Local energies of the spin-1 Ising chain with a field along x

Each site n ∈ ℤ has a spin Sₙ of length 1 (ħ = 1), and

H = Σₙ [−SᶻₙSᶻₙ₊₁ − 2 Sˣₙ].

Bound the ground-state energy per site, e, by Barta's inequality with Jastrow functions.

Bounds are rounded outwards (lower ones down, upper ones and ⟨H⟩ up), but a fraction's decimal after ≈ is rounded to the nearest. Gaps come from the printed bounds.

No off-diagonal element in the z basis is positive. The ground state is then nonnegative, so for any ψ > 0, e is an average of the local energy Hψ/ψ per site over configurations, and at least its minimum. For spins of length s and z component m, put ψ = φ Π √binomial(2s, s + m). A step from m to m ± 1 then contributes s ∓ m in place of a square root. In patterns, +, 0 and − are m = 1, 0 and −1.

For φ = 1 the local energy is −3 on the repeated pattern +, −2 on 0, −1 on +−, −7/3 on ++0 and −2.5 on +++0, and a search of all patterns finds nothing lower than −3.

For φ = Πₙ u^((Sᶻₙ)²), lowering Sᶻₙ multiplies φ by u^(−2Sᶻₙ + 1) (with the values before the move).

pattern | local energy | at u = 9/7
+ | −1 − 2u⁻¹ | −2.5556
0 | −2u | −2.5714
+0 | −u⁻¹ − u | −2.0635
+− | 1 − 2u⁻¹ | −0.5556
+000 | −0.5u⁻¹ − 1.5u | −2.3175

Each piece of the local energy depends on at most two consecutive spins, so a configuration is a path through overlapping words, and the lowest is a cycle. The table shows a few, including the lowest from a search of them all, the pattern 0, so e ≥ −18/7 ≈ −2.5714. In units of 1/63, the pieces that depend on a word's last spin and on none later add up to −161 on ++, −162 on +0, −35 on +−, −98 on 0+, −162 on 00, −98 on 0−, −35 on −+, −162 on −0, −161 on −−. Each is at least −162.

For φ = Πₙ u^((Sᶻₙ)²) v^(SᶻₙSᶻₙ₊₁), lowering Sᶻₙ multiplies φ by u^(−2Sᶻₙ + 1) v^(−Sᶻₙ₋₁ − Sᶻₙ₊₁).

pattern | local energy | at u = 16/15, v = 9/7
+ | −1 − 2u⁻¹v⁻² | −2.1343
0 | −2u | −2.1333
+0 | −u⁻¹ − 0.5(uv⁻² + uv²) | −2.1418
+− | 1 − 2u⁻¹v² | −2.0995

With words of three spins, the search finds no cycle below the pattern +0, so e ≥ −2.1418.

For φ = Πₙ u^((Sᶻₙ)²) v^(SᶻₙSᶻₙ₊₁) w^(SᶻₙSᶻₙ₊₂), lowering Sᶻₙ multiplies φ by u^(−2Sᶻₙ + 1) v^(−Sᶻₙ₋₁ − Sᶻₙ₊₁) w^(−Sᶻₙ₋₂ − Sᶻₙ₊₂).

pattern | local energy | at u = 21/20, v = 22/17, w = 22/21
+ | −1 − 2u⁻¹v⁻²w⁻² | −2.0363
0 | −2u | −2.1000
+0 | −u⁻¹w⁻² − 0.5(uv⁻² + uv²) | −2.0605
+− | 1 − 2u⁻¹v²w⁻² | −1.9066
++0 | −1/3 − (4/3)u⁻¹v⁻¹w⁻¹ − (1/3)(uv⁻²w⁻² + uv²w²) | −2.10371
++− | 1/3 − (4/3)u⁻¹ − (2/3)u⁻¹v²w² | −2.1035
++00 | −0.25 − u⁻¹v⁻¹ − 0.5(uv⁻¹w⁻² + uvw²) | −2.1012

With words of five spins, the search finds no cycle below the pattern ++0, so e ≥ −2.1038.

A matrix-product state of bond dimension 16 gives e ≤ −2.0712. Each row below optimizes one factor for every product of z components of its type and of even degree. The factors printed above were simplified, so a row of the same type can do better. A gap is the distance to −2.0712 as a fraction of |e| ≈ 2.0712.

products | factors | e ≥ | gap | some lowest patterns | ⟨H⟩ in ψ | time
one site | 1 | −2.562 | 24% | +, 0 | −1.940 | 0.01 s
pairs, distance ≤ 1 | 2 | −2.139 | 3.3% | +, 0, +0 | −2.0683 | 0.01 s
pairs, distance ≤ 2 | 3 | −2.1035 | 1.6% | 0, ++0, ++− | −2.07061 | 0.02 s
pairs, distance ≤ 3 | 4 | −2.086 | 0.71% | 0−, +++0, ++00 | −2.07115 | 0.05 s
pairs, distance ≤ 4 | 5 | −2.083 | 0.57% | 0−, ++00, 00−− | not computed | 0.1 s
degree ≤ 4, distance ≤ 2 | 8 | −2.090 | 0.91% | +, 0, ++0 | −2.07098 | 0.04 s
degree ≤ 4, distance ≤ 3 | 17 | −2.0780 | 0.33% | +, +0, +− | −2.07119 | 0.2 s

So local energies and that state give −2.0780 ≤ e ≤ −2.0712. The lower bound comes from the optimized factors of the row “degree ≤ 4, distance ≤ 3”, by a separate certificate that is not printed. For comparison, locally translation-invariant density matrices on four spins give e ≥ −2.0775 (0.1 s). Altogether, with those density matrices, −2.0775 ≤ e ≤ −2.0712.